OH⁸⁺ at a bond length of 2, lowest δ state: from a local energy fitted at a few configurations to a proof

An electron moves around two fixed nuclei on the z axis: A, of charge 8, at z = −1, and B, of charge 1, at z = 1. Its distances are a from A and b from B. E is the lowest level with angular momentum 2 about the z axis. In atomic units, without the constant Coulomb energy between A and B,
  H = −∇²/2 + V, with V = −8/a − 1/b.
A large variational calculation gives E ≈ −3.99941 (computed), and the continuum for this symmetry starts at 0. The task is to prove a lower bound without a basis set.

The configurations are |a − b| ≤ 2 ≤ a + b. Let c = (a² + b² − 4)/(2ab), the cosine of the angle between the directions to A and B. The lowest state is unique and has no nodes beyond those that its symmetry forces, so it is χ times a function of a and b, where χ = (x + iy)². As ∇²χ = 0, ∇²(χf) = χΔf, where Δf = ∇²f + 2∇χ·∇f/χ. Then
  |∇a|² = 1, |∇b|² = 1, ∇a·∇b = c, Δa = 6/a, Δb = 6/b.

The local energy of φ = χ exp(−S) is
  W = Hφ/φ = V + ΔS/2 − |∇S|²/2.
For any state ψ of this form, integration by parts gives ⟨ψ|H − W|ψ⟩ = ∫|∇ψ − ψ∇φ/φ|²/2 ≥ 0, so E ≥ inf W (Barta's inequality). Here S must be finite inside the region. It may have cusps, but no kink across a surface, which would add a delta function to W. It is easy to choose the coefficients that maximize the lowest W on a sample of configurations, but that proves nothing, since the optimum tends to push W down wherever it is not sampled. So minimize W numerically to find a counterexample, a simple configuration where W is lower, add it to the sample, and optimize again. The coefficients are rounded one at a time, optimizing the rest again. Rounding can lower W a little. The final bound is a round number just below inf W, and its gap to E comes from the printed numbers. Where W can diverge, the constraint is that its leading coefficient is not negative. Limits are for ε → 0⁺.

Take S = αa + βb + γ ln(5 + a − b) + δ(a − b)⁵, for which
  W = (3α − 8)/a + 15δ(a − b)⁴/a + (3β − 1)/b − 15δ(a − b)⁴/b + 20δ(a − b)³ − 20δc(a − b)³ + 3γ/(a(5 + a − b)) − 3γ/(b(5 + a − b)) − γ/(5 + a − b)² + γc/(5 + a − b)² − (α + 5δ(a − b)⁴ + γ/(5 + a − b))²/2 − (β − 5δ(a − b)⁴ − γ/(5 + a − b))²/2 − c(α + 5δ(a − b)⁴ + γ/(5 + a − b))(β − 5δ(a − b)⁴ − γ/(5 + a − b)).
The last two terms of S were picked by scanning about 30 simple ones, with constants sized from the variational wave function. That scan already optimized S over all configurations, and proved E ≥ −4.029 with
  S = 2.298a + 0.463b + 1.44 ln(5 + a − b) − 0.0012(a − b)⁵.
Here the coefficients are found again from a sample, and the known optimum's gap to E sets how finely to round, and when to stop.

Begin with a sample of typical configurations, drawn at random from the variational wave function and moved to the nearest points of a coarse grid:
  a = 0.6, b = 2.4 (on the side of A): W ≈ −13.75 + 5α + 1.25β + 1.146γ + 166.1δ − (0.7071α + 0.5205β + 0.05831γ + 9.794δ)² − (0.4786β − 0.1496γ − 25.12δ)²
  a = 1.25, b = 2.75 (on the side of A): W ≈ −6.764 + 2.4α + 1.091β + 0.3532γ + 15.95δ − (0.7071α + 0.5271β + 0.05143γ + 4.556δ)² − (0.4713β − 0.1347γ − 11.93δ)²
  a = 1.2, b = 1.2 (in the midplane): W = −α²/2 + 7αβ/18 − 5αγ/18 − β²/2 + 5βγ/18 − γ²/18 + 5α/2 + 5β/2 − γ/18 − 15/2
  a = 1.1, b = 2.9 (on the side of A): W ≈ −7.6176 + 2.7273α + 1.0345β + 0.51736γ + 74.957δ − (0.70711α + 0.62287β + 0.026323γ + 4.4212δ)² − (0.3347β − 0.1046γ − 17.568δ)²
  a = 1, b = 2 (on the side of A): W ≈ −8.5 + 3α + 1.5β + 0.328γ − 7.5δ − (0.707α + 0.177β + 0.133γ + 2.65δ)² − (0.685β − 0.171γ − 3.42δ)²

Round 1. The best coefficients for the sample are about δ = −0.0003, γ = 0.53, β = 0.225 and α = 2.53, and the lowest W in it is then −4.004.
A counterexample is a = 2 + ε, b = ε (at B), where
  εW → 3β − 3γ/7 − 240δ − 1.
With these coefficients that is −0.48, so W → −∞. Add it to the sample.

Round 2. The best coefficients for the sample are about δ = −0.0017, γ = 1.21, β = 0.372 and α = 2.44, and the lowest W in it is then −4.007.
A counterexample is a = 1.95, b = 0.05 (between A and B, on the side of B), where
  W ≈ −24.1026 + 1.53846α + 60β − 8.51469γ − 3535.02δ − (0.707107α − 0.707107β + 0.204958γ + 92.1509δ)².
With these coefficients that is −4.736. Add it to the sample.

Round 3. The best coefficients for the sample are about δ = −0.0018, γ = 1.27, β = 0.3864 and α = 2.427, and the lowest W in it is then −4.007.
A counterexample is a = 1.85, b = 0.15 (between A and B, on the side of B), where
  W ≈ −10.991 + 1.6216α + 20β − 2.7876γ − 570.97δ − (0.70711α − 0.70711β + 0.21108γ + 59.058δ)².
With these coefficients that is −4.415. Add it to the sample.

Round 4. The best coefficients for the sample are about δ = −0.0021, γ = 1.41, β = 0.416 and α = 2.41, and the lowest W in it is then −4.008.
A counterexample is a = 2, b = 0.5 (on the side of B), where
  W ≈ −6 + 1.5α + 6β − 0.713γ − 54.84δ − (0.7071α + 0.08839β + 0.09519γ + 15.66δ)² − (0.7016β − 0.1079γ − 17.76δ)².
With these coefficients that is −4.204. Add it to the sample.

Round 5. The best coefficients for the sample are about δ = −0.0025, γ = 1.7, β = 0.489 and α = 2.348, and the lowest W in it is then −4.012.
A counterexample is a = 2, b = 4 (on the axis, on the side of A), where
  W = −α²/2 − αβ − β²/2 + 3α/2 + 3β/4 + γ/4 + 60δ − 17/4.
With these coefficients that is −4.111. Add it to the sample.

Round 6. The best coefficients for the sample are about δ = −0.00135, γ = 1.37, β = 0.443 and α = 2.334, and the lowest W in it is then −4.015.
A counterexample is a = 2.7, b = 1 (on the side of B), where
  W ≈ −3.96 + 1.11α + 3β − 0.287γ − 58.7δ − (0.707α + 0.562β + 0.0217γ + 6.07δ)² − (0.429β − 0.0641γ − 17.9δ)².
With these coefficients that is −4.059. Add it to the sample.

Round 7. The best coefficients for the sample are about δ = −0.0015, γ = 1.5, β = 0.478 and α = 2.3, and the lowest W in it is then −4.017.
A counterexample is a = 0.5, b = 2.5 (on the axis, on the side of A), where
  W = −α²/2 − αβ − β²/2 + 6α + 6β/5 + 8γ/5 + 384δ − 82/5.
With these coefficients that is −4.061. Add it to the sample.

Round 8. The best coefficients for the sample are about δ = −0.00145, γ = 1.53, β = 0.486 and α = 2.297, and the lowest W in it is then −4.018.
A counterexample is a = 1, b = 3 (on the axis, on the side of A), where
  W = −α²/2 − αβ − β²/2 + 3α + β + 2γ/3 + 160δ − 25/3.
With these coefficients that is −4.041. Add it to the sample.

Round 9. The best coefficients for the sample are about δ = −0.0014, γ = 1.6, β = 0.503 and α = 2.288, and the lowest W in it is then −4.020.
A counterexample is a = 2, b = 3 (on the side of A), where
  W = −α²/2 − 3αβ/4 − αγ/16 − 5αδ/4 − β²/2 + βγ/16 + 5βδ/4 − γ²/64 − 5γδ/8 − 25δ²/4 + 3α/2 + β + 7γ/64 − 5δ/2 − 13/3.
With these coefficients that is −4.041. Add it to the sample.

Round 10. The best coefficients for the sample are about δ = −0.0011, γ = 1.45, β = 0.4755 and α = 2.294, and the lowest W in it is then −4.020.
A counterexample is a = 1.2, b = 2.3 (on the side of A), where
  W ≈ −7.101 + 2.5α + 1.304β + 0.2733γ − 4.702δ − (0.7071α + 0.3497β + 0.09164γ + 2.616δ)² − (0.6146β − 0.1576γ − 4.499δ)².
With these coefficients that is −4.030. Add it to the sample.

Round 11. The best coefficients for the sample are about δ = −0.001, γ = 1.39, β = 0.457 and α = 2.296, and the lowest W in it is then −4.026.
A counterexample is a = 2.3, b = 0.3 (on the axis, on the side of B), where
  W = −α²/2 − αβ − β²/2 + 30α/23 + 10β − 200γ/161 − 16000δ/23 − 470/69.
With these coefficients that is −4.067. Add it to the sample.

Round 12. The best coefficients for the sample are about δ = −0.0011, γ = 1.41, β = 0.46 and α = 2.3, and the lowest W in it is then −4.027.
A counterexample is a = 2.5, b = 0.6 (on the side of B), where
  W ≈ −4.867 + 1.2α + 5β − 0.5535γ − 229.8δ − (0.7071α + 0.6152β + 0.01332γ + 5.99δ)² − (0.3486β − 0.05053γ − 22.72δ)².
With these coefficients that is −4.040. Add it to the sample.

Round 13. The best coefficients for the sample are about δ = −0.0012, γ = 1.44, β = 0.461 and α = 2.297, and the lowest W in it is then −4.027.
A counterexample is a = 2.5, b = 0.7 (on the side of B), where
  W ≈ −4.6286 + 1.2α + 4.2857β − 0.45848γ − 136.64δ − (0.70711α + 0.55356β + 0.02258γ + 8.0592δ)² − (0.43996β − 0.0647γ − 23.093δ)².
With these coefficients that is −4.030. Add it to the sample.

Round 14. The best coefficients for the sample are about δ = −0.0011, γ = 1.43, β = 0.465 and α = 2.292, and the lowest W in it is then −4.027.
No configuration is much lower now. With S = 2.292a + 0.465b + 1.43 ln(5 + a − b) − 0.0011(a − b)⁵, the inequality W ≥ −4.03, with its denominators cleared, was verified rigorously for all configurations by Bernstein subdivision. That proves E ≥ −4.03, which leaves a gap of 0.031 to the computed E. This bound is worse than the −4.029 that the scan had already proved. Without rounding, the lowest W in the sample could reach −4.027 (computed). So no coefficients can give more than about that, and the rest of the gap needs more terms.